9 + 2 unequal charges on the sphere S³ with the logarithmic repulsion −ln r

11 classical particles lie on the unit sphere in ℝ⁴: 9 of kind A with charge q = 1 and 2 of kind B with charge q = 3. A pair at chord distance r has the energy qq′ times −ln r. Enclose the lowest total energy E₀.

Bounds are rounded outwards (lower ones down, upper ones up). Unless stated otherwise, gaps come from the printed bounds.

With t = x·y = 1 − r²/2, two unit charges have f(t) = −½ ln(2 − 2t). The zonal polynomials of S³ are P₁ = t, P₂ = (4t² − 1)/3, P₃ = 2t³ − t, P₄ = (16t⁴ − 12t² + 1)/5, … By the addition theorem, Σ_ij z_i z_j P_k(t_ij) ≥ 0 for any weights z.

First take z = q. Then any h = Σ c_k P_k ≤ f with c₁, c₂, … ≥ 0 gives E₀ ≥ [225c₀ − 27h(1)]/2, as Σq = 15 and Σq² = 27. That is the Delsarte–Yudin problem for M = 25/3 ≈ 8.333 equal particles. If their low multipoles vanished, a particle's partners would have Σ t^j = M⟨t^j⟩ − 1, with the uniform average ⟨t^j⟩, that is −1, 1.0833, −1, 0.0417, … The best h of degree m touches f at the nodes t of their Gauss or Radau rule, with weights w, and proves 13.5 Σ w f. The table uses the unrounded t and w.
m | t (w) | f(t) | lower bound
1 | −3/22 (7.33) | −0.4105 | −40.64
2 | −1 (1.08), 0.013 (6.25) | −0.6931, −0.3400 | −38.816
3 | −0.927 (1.26), 0.027 (6.08) | −0.6745, −0.3329 | −38.749

A single h touches f at the same t for all pairs, whatever their charges. Instead give pairs of the kinds a and b their own h_ab = c_ab + Σ G_k[a, b] P_k ≤ f. If the matrices G_k are positive semidefinite, each multipole term T_k = ½ Σ_ij q_i q_j G_k[a_i, a_j] P_k(t_ij) is nonnegative, and E is a constant plus Σ_pairs qq′(f − h_ab) + Σ T_k. A certificate of degree 3, checked in interval arithmetic, is
h_AA = −0.27818 + 0.5787 P₁ + 0.2187 P₂ + 0.0697 P₃
h_AB = −0.30512 + 0.5021 P₁ + 0.1252 P₂ + 0.0112 P₃
h_BB = −0.33245 + 0.4357 P₁ + 0.0717 P₂ + 0.0018 P₃
The G_k pass an exact positivity test, with determinants 3.5×10⁻⁵, 5.8×10⁻⁶, 2.0×10⁻⁸. The constant is qq′c_ab for each pair, less ½q² Σ_k G_k[a, a] for each particle:
E₀ ≥ 36 × (−0.27818) + 54 × (−0.30512) + 9 × (−0.33245) − 4.5 × 0.8671 − 9 × 0.5092 = −37.96776.

Semidefinite programs give the best certificates. The middle columns are the dual optimum's nearest shell with at least 0.05 partners, as t (partners), and are uncertified.
degree | A around A | A around B | B around B | lower bound | seconds
1 | −0.01 (8) | −0.179 (9) | −0.375 (1) | −40.37 | 0.05
2 | 0.22 (6.45) | −0.082 (8.19) | −0.442 (1) | −38.377 | 0.07
3 | 0.332 (5.15) | −0.065 (7.88) | −0.375 (1) | −37.967 | 0.1
4 | 0.33 (4.94) | −0.027 (7.61) | −0.335 (0.8) | −37.8974 | 0.1
7 | 0.33 (4.99) | −0.026 (7.47) | −0.333 (0.85) | −37.8973 | 0.3
14 | 0.33 (4.99) | −0.026 (7.47) | −0.333 (0.85) | −37.8973 | 0.4

The best of 800 numerical descents has its nearest pairs in these ranges (up to four in a row).
pairs | t (partners) | energy of all such pairs
A around A | 0.36 (2.67), 0.24 (1.33), 0.01 (0.67), −0.5 (0.67) | −12.88775
A around B | 0 (9) | −18.71497
B around B | −1 (1) | −6.23832
So −37.8973 ≤ E₀ ≤ −37.8410. Relative to the correlation energy (the 13.09 saved over random positions), the gap is 6.9% with a single h of degree 3, and with matrices 19% at degree 1, 4.1% at 2, 0.96% at 3, 0.43% at 4, 0.43% at 7 and 0.43% at 14.

From unrounded values, the last gap comes from T₄ (38%), T₃ (28%), f − h on AA pairs (15%), T₂ (12%) and other terms, each no larger (7% in all). In the degree-14 certificate, the top eigenvectors of G₁, G₂, …, times the charges, weight a B 2.57, 1.62, 0.24, −1.37 times as much as an A, against the charge ratio 3.